The ground-state spin of Fe₈Gd as a 9-site fragment of the face-centred cubic lattice

Sites 1…5, 7, 8, 9 are Fe³⁺ (s = 5/2); site 6 is Gd³⁺ (s = 7/2). H = Σ J Sᵢ·Sⱼ over 17 bonds (model values, cm⁻¹):
J = 20 on 1–5, 2–3, 2–4, 3–7, 4–8, 7–9, 8–9
J = 10 on 1–2, 1–4, 2–5, 4–5
J = −1 on 2–6, 3–6, 4–6, 6–7, 6–8, 6–9
Without diagonalizing, which total spin from 1/2 to 47/2 has the least energy E(S)? M is the total Sᶻ.

Bounds are rounded outwards (lower ones down, upper ones up). Differences and the percentage come from the printed bounds.

Lieb–Mattis fails on the loop 1–2–4–1, with its 3 antiferromagnetic bonds. A best collinear state turns 2, 5, 7, 8 down and frustrates 1–4, 2–5, 2–6, 6–7, 6–8, for an energy −1177.5 + 2×151.25 = −875 and |M| = 7/2.

S(A) sums the spins on the sites A, and a ⊗ b → c gives the sizes of two spins and of their sum. In a coupled state Sᵢ acts as gᵢS(A) (projection theorem), with g = 1 at first. Joining A to B adds the energy K times the product S(A)·S(B), where K = Σ J gᵢgⱼ over the bonds between them:
  Align S(3,4) to 5: g = 1/2.
  Align S(7,8) to 5: g = 1/2.
  S₂ with S(3,4), 5/2 ⊗ 5 → 5/2: product (8.75 − 8.75 − 30)/2 = −15, K = 2×20×(1/2) = 20, energy −300; g scales by (8.75 − 15)/8.75 = −5/7 and 12/7.
  S₁ with S₅, 5/2 ⊗ 5/2 → 0: product (0 − 8.75 − 8.75)/2 = −8.75, K = 20, energy −175.
  S(2,3,4) with S₉, 5/2 ⊗ 5/2 → 5: product (30 − 8.75 − 8.75)/2 = 6.25, K = 0, energy 0; g scales by 1/2 and 1/2.
  S(2,3,4,9) with S(7,8), 5 ⊗ 5 → 0: product (0 − 30 − 30)/2 = −30, K = 2×20×(3/7)×(1/2) + 2×20×(1/2)×(1/2) = 130/7, energy −3900/7.
So min E ≤ −300 − 175 − 3900/7 = −7225/7, with S = 7/2 carried by S₆. A matrix-product state certifies E(7/2) ≤ −1053.6. Any sector with a lower bound above that is out.

Split H − 70M into solvable pieces, whose minima add up to a lower bound. M′ is a piece's own M:
  10 S₁·S₅ − 30M′ is least at 5/2 ⊗ 5/2 → 2: 10×(−5.75) − 30×2 = −117.5
  15 S₂·S₃ − 30M′ is least at 5/2 ⊗ 5/2 → 1: 15×(−7.75) − 30×1 = −146.25; likewise S₄·S₈
  −S₂·S₆ is least at 5/2 ⊗ 7/2 → 6: −8.75; likewise S₄·S₆
  −S₃·S₆ is least at 5/2 ⊗ 7/2 → 6: −8.75; likewise S₆·S₈
  20 S₃·S₇ − 40M′ is least at 5/2 ⊗ 5/2 → 1: 20×(−7.75) − 40×1 = −195; likewise S₈·S₉
  −S₆·S₇ is least at 7/2 ⊗ 5/2 → 6: −8.75; likewise S₆·S₉
  20 S₇·S₉ − 30M′ is least at 5/2 ⊗ 5/2 → 1: 20×(−7.75) − 30×1 = −185
  5 S₂·S(3,4) is least at 5/2 ⊗ 5 → 5/2: 5×(−15) = −75; likewise S₄·S(2,8)
  5 S(1,2,4,5)² − 40M′ is least at spin 3: 5×12 − 40×3 = −60
Bonds in several pieces get their full J: 2×10 = 20 on 1–5; 15 + 5 = 20 on 2–3; 10 + 2×5 = 20 on 2–4 (and bonds equivalent by symmetry). The pieces' fields total 40 + 30 = 70 on 1…5, 7, 8, 9; 0 on 6. The field missing on single spins costs at most 70×(7/2) = 245. Subtract the squares' s(s+1) terms, 175. The sum is −117.5 − 2×146.25 − 2×8.75 − 2×8.75 − 2×195 − 2×8.75 − 185 − 2×75 − 60 − 245 − 175 = −1667.5, so at M = S, E(S) ≥ −1667.5 + 70S. That reaches −1053.6 at S ≈ 8.77, and excludes S ≥ 19/2.

A moment bound minimizes ⟨H⟩ requiring only ⟨O†O⟩ ≥ 0 for spin polynomials O of a given degree (at degree 3, scalars and vectors on connected sites), and that S² acts as S(S+1) in the moments used. Optimality adds two facts about a sector's lowest state: ⟨[H, Sᵢ·Sⱼ×Sₖ]⟩ = 0, and ⟨[O, [H, O]]⟩ ≥ 0 for O = Σ c Sᵢ·Sⱼ. Certified bounds on E(S) (costs are for S = 7/2), with a dash where one wasn't run:
S | multiplets | degree 1 (17 moments, <0.1 s) ≥ | degree 2 (264, 0.2 s) ≥ | + optimality (264, 0.4 s) ≥ | + degree 3 (1615, 4 s) ≥ | trial ≤
1/2 | 31,304 | −1174.7 | −983.9 | – | – | –
3/2 | 59,780 | −1202.1 | −1017.1 | – | – | –
5/2 | 83,000 | −1218.5 | −1041.0 | −1040.3 | −1038.7 | −1035.6
7/2 | 99,266 | −1225.4 | −1055.3 | −1054.8 | −1053.8 | −1053.6
9/2 | 107,800 | −1223.1 | −1045.9 | −1045.3 | −1044.0 | −1043.3
11/2 | 108,780 | −1211.7 | −1026.6 | – | – | –
13/2 | 103,208 | −1191.1 | −998.0 | – | – | –
15/2 | 92,666 | −1161.4 | −960.1 | – | – | –
17/2 | 79,016 | −1122.5 | −912.8 | – | – | –
The spins not listed are already excluded.

Degree 1 removes none; degree 2 removes S = 1/2, 3/2, 5/2 and 9/2 to 17/2. E(7/2) is enclosed to 0.2 cm⁻¹ (0.019% of 1053.6). So the ground state has S = 7/2, as the collinear state suggests. The lowest level of another spin lies between −1044 + 1053.6 = 9.6 and −1043.3 + 1053.8 = 10.5 cm⁻¹ higher.

Uncertified mean ⟨Sᶻᵢ⟩ at M = S = 7/2 in the last relaxation (trial state in brackets): 0.00 (0.00) on {1,5}, 0.00 (0.00) on {2,4}, 0.00 (0.00) on {3,8}, 3.50 (3.50) on {6}, 0.00 (0.00) on {7,9}.